Order of two Bloch levels at Γ in a simple cubic lattice with space group P4̄3n

A particle in the infinite continuum has H = −∇² + V, with

V = −0.5 C₁ − 0.6 C₂ + 0.4 C₃ + 0.8 C₄
C₁ = cos(x + y) + cos(x − y) + cyclic
C₂ = cos 2x + cos 2y + cos 2z
C₃ = cos 2x cos y − cos 2x cos z + cyclic
C₄ = sin 2x sin y sin z + cyclic

Lengths are in units of a/2π and energies of (2πħ/a)²/2m, for a cube of side a. Reciprocal vectors G = (h, j, l) have integer entries, and |G|² = h² + j² + l².

At Bloch vector k = (0, 0, 0), sector A is even under (x, y, z) → (−y + π, −x + π, z + π), (x + π, −z + π, −y + π) and (y + π, x + π, z + π). Sector B is odd under (−y + π, −x + π, z + π), (−z + π, y + π, −x + π) and (y + π, x + π, z + π). Bound their lowest levels, E_A and E_B, and Δ = E_B − E_A. “+ cyclic” adds the two images, under x → y → z → x, of all the terms before it in its sum.

Bounds are rounded outwards (lower ones down, upper ones up). Percentages and bounds on Δ come from the printed numbers.

Term by term V ≥ −(0.5×6 + 0.6×3 + 0.4×6 + 0.8×3) = −9.6, and subdividing the cell proves V ≥ v = −4.81.

Sector A has symmetrized waves of kinetic energy 0, 2, 4, …, of which eleven are needed.

function | kinetic energy t | mean square
f₁ = 1 | 0 | 1
f₂ = cos(x + y) + cos(x − y) + cyclic | 2 | 3
f₃ = cos 2x + cos 2y + cos 2z | 4 | 3/2
f₄ = cos 2x cos y − cos 2x cos z + cyclic | 5 | 3/2
f₅ = cos 2x cos y cos z + cyclic | 6 | 3/8
f₆ = sin 2x sin y sin z + cyclic | 6 | 3/8
f₇ = cos(2x + 2y) + cos(2x − 2y) + cyclic | 8 | 3
f₈ = cos 3x cos y + cos 3x cos z + cyclic | 10 | 3/2
f₉ = sin 2x sin 2y sin 2z | 12 | 1/8
f₁₀ = cos 3x cos 2y − cos 3x cos 2z + cyclic | 13 | 3/2
f₁₁ = sin 3x sin 2y sin z + sin 3x sin y sin 2z + cyclic | 14 | 3/4

C₁f₁ = f₂
C₂f₁ = f₃
C₃f₁ = f₄
C₄f₁ = f₆
Vf₁ = −0.5 f₂ − 0.6 f₃ + 0.4 f₄ + 0.8 f₆
C₁f₂ = 3 f₁ + 2 f₂ + 2 f₃ + 4 f₅ + (1/2) f₇
C₂f₂ = f₂ + 2 f₅ + f₈
C₃f₂ = −(3/2) f₄ + (1/2) f₁₀
C₄f₂ = f₆ + (3/2) f₉ + (1/2) f₁₁
Vf₂ = −1.5 f₁ − 1.6 f₂ − f₃ − 0.6 f₄ − 3.2 f₅ + 0.8 f₆ − 0.25 f₇ − 0.6 f₈ + 1.2 f₉ + 0.2 f₁₀ + 0.4 f₁₁

So f₁ has energy θ = 0, and squared couplings (after normalization) w₂ = 0.5²×3 = 0.75, w₃ = 0.6²×(3/2) = 0.54, w₄ = 0.4²×(3/2) = 0.24 and w₆ = 0.8²×(3/8) = 0.24. Orthogonal to f₁ and f₂, H ≥ t + v ≥ 4 − 4.81 = −0.81. So E = −1.93 is a lower bound if the Schur complement of H − E on f₁ and f₂ is nonnegative. Each other function lowers that by at most the product of its couplings over t + v − E, which leaves [[a, b], [b, c]], with
a = 1.93 − 0.54/1.12 − 0.24/2.12 − 0.24/3.12 ≥ 1.257
c = 6.99 − 1.5/1.12 − 0.54/2.12 − 4.08/3.12 − 0.1875/5.12 − 0.54/7.12 − 0.18/9.12 − 0.06/10.12 − 0.12/11.12 ≥ 3.939
|b| = |−1.5 − 0.9/1.12 + 0.36/2.12 − 0.24/3.12| ≤ 2.211
As a > 0 and ac ≥ b², E_A ≥ −1.93. From above, f₁ + u f₂ has energy (−3 u + 1.2 u²)/(1 + 3 u²), and u = 0.46 gives E_A ≤ −0.68.

Sector B starts at t = 1, 3, 3, …, of which twelve are needed.

function | t | mean square
g₁ = cos x + cos y + cos z | 1 | 3/2
g₂ = cos x cos y cos z | 3 | 1/8
g₃ = sin x sin y sin z | 3 | 1/8
g₄ = cos 2x cos y + cos 2x cos z + cyclic | 5 | 3/2
g₅ = cos 3x + cos 3y + cos 3z | 9 | 3/2
g₆ = cos 2x cos 2y cos z + cyclic | 9 | 3/8
g₇ = sin 2x sin 2y sin z + cyclic | 9 | 3/8
g₈ = cos 3x cos y − cos 3x cos z + cyclic | 10 | 3/2
g₉ = cos 3x cos y cos z + cyclic | 11 | 3/8
g₁₀ = sin 3x sin y sin z + cyclic | 11 | 3/8
g₁₁ = cos 3x cos 2y cos z − cos 3x cos y cos 2z + cyclic | 14 | 3/4
g₁₂ = sin 3x sin 2y sin 2z + cyclic | 17 | 3/8

C₁g₁ = 2 g₁ + 6 g₂ + g₄
C₂g₁ = (1/2) g₁ + g₄ + (1/2) g₅
C₃g₁ = (1/2) g₈
C₄g₁ = (3/2) g₃ + g₇ + (1/2) g₁₀
Vg₁ = −1.3 g₁ − 3 g₂ + 1.2 g₃ − 1.1 g₄ − 0.3 g₅ + 0.8 g₇ + 0.2 g₈ + 0.4 g₁₀
C₁g₂ = (1/2) g₁ + (1/2) g₄ + (1/2) g₆
C₂g₂ = (3/2) g₂ + (1/2) g₉
C₃g₂ = −(1/4) g₈ + (1/4) g₁₁
C₄g₂ = (1/8) g₇ + (1/8) g₁₂
Vg₂ = −0.25 g₁ − 0.9 g₂ − 0.25 g₄ − 0.25 g₆ + 0.1 g₇ − 0.1 g₈ − 0.3 g₉ + 0.1 g₁₁ + 0.1 g₁₂

Here θ = 1 − 1.3 = −0.3, and w₂ = 3²/12 = 0.75, w₃ = 1.2²/12 = 0.12, w₄ = 1.1² = 1.21, w₅ = 0.3² = 0.09, w₇ = 0.8²/4 = 0.16, w₈ = 0.2² = 0.04 and w₁₀ = 0.4²/4 = 0.04. Keeping g₁ and g₂, with E = −2.01 below 3 − 4.81:
a = 1.71 − 0.12/0.2 − 1.21/2.2 − 0.25/6.2 − 0.04/7.2 − 0.04/8.2 ≥ 0.509
c = 0.3425 − 0.0625/2.2 − 0.018125/6.2 − 0.01/7.2 − 0.0225/8.2 − 0.005/11.2 − 0.0025/14.2 ≥ 0.306
|b| = |−0.25 − 0.275/2.2 − 0.02/6.2 + 0.02/7.2| ≤ 0.376
As a > 0 and ac ≥ b², E_B ≥ −2.01. From above, g₁ + u g₂ has energy (−0.3 − 0.5 u + 0.175 u²)/(1 + (1/12) u²), and u = 1.1 gives E_B ≤ −0.57.

So far −1.33 ≤ Δ ≤ 1.36, which leaves the order open. Now let P project on a sector's n functions of least kinetic energy, listed above or not. Ritz's upper bound ignores the rest. Schur's lower bound keeps the couplings to them, but lowers V to −4.81 among them. Aronszajn's lowers W = V + 4.81 ≥ 0 to WP(PWP)⁻¹PW, and also bounds the second level, which Temple's inequality needs.

sector | n | Ritz (upper) | Schur | Aronszajn | Temple | (upper − best lower)/splitting | time
A | 1 | 0.00 | −3.09 | −2.92 | no bound | 3794% | 4 ms
A | 3 | −0.89 | −1.34 | −1.26 | −2.49 | 481% | 3 ms
A | 7 | −1.066 | −1.113 | −1.109 | −1.247 | 56% | 4 ms
A | 18 | −1.09639 | −1.09690 | −1.09688 | −1.10128 | 0.64% | 5 ms
A | 40 | −1.0967987 | −1.0968004 | −1.0968003 | −1.0968283 | 0.0021% | 7 ms
A | 91 | −1.09680014 | −1.09680015 | −1.09680015 | −1.09680016 | 1.3×10⁻⁵% | 17 ms
B | 1 | −0.30 | −2.38 | −2.10 | no bound | 2339% | 4 ms
B | 3 | −0.60 | −1.63 | −1.40 | −1.69 | 1039% | 3 ms
B | 7 | −0.998 | −1.031 | −1.028 | −1.083 | 39% | 4 ms
B | 16 | −1.0189 | −1.0201 | −1.0201 | −1.0247 | 1.6% | 5 ms
B | 39 | −1.0198360 | −1.0198385 | −1.0198385 | −1.0198617 | 0.0032% | 7 ms
B | 87 | −1.01983815 | −1.01983816 | −1.01983816 | −1.01983817 | 1.3×10⁻⁵% | 17 ms

Hence 0.07696198 ≤ Δ ≤ 0.07696200, and A is lower. Among all the levels at this k (uncertified), E_A is band 1 and E_B is band 2.

First-order perturbation theory gives Δ = −0.3, with the wrong sign. Second order gives 0 − 0.75/2 − 0.54/4 − 0.24/5 − 0.24/6 ≈ −0.5980 for A, which is provably too high, by about 648% of |Δ|. For B it gives −0.3 − 0.87/2 − 1.21/4 − 0.25/8 − 0.04/9 − 0.04/10 ≈ −1.0772, which is provably too low, by about 75% of |Δ|.

Against E_A ≈ −1.0968, at n = 7 the Ritz value, −1.0664, is 0.0304 too high and the Schur bound, −1.1129, is 0.0161 too low. The omitted part of the state has mean kinetic energy 11 and mean potential −1.3 (uncertified), where the bound assumes −4.81. Giving every omitted function the least of their kinetic energies, 10, makes the Schur bound −1.1209, which multiplies its error by 1.5. Using the floor −9.6 instead makes the Schur bound −1.2356, which multiplies its error by 8.6.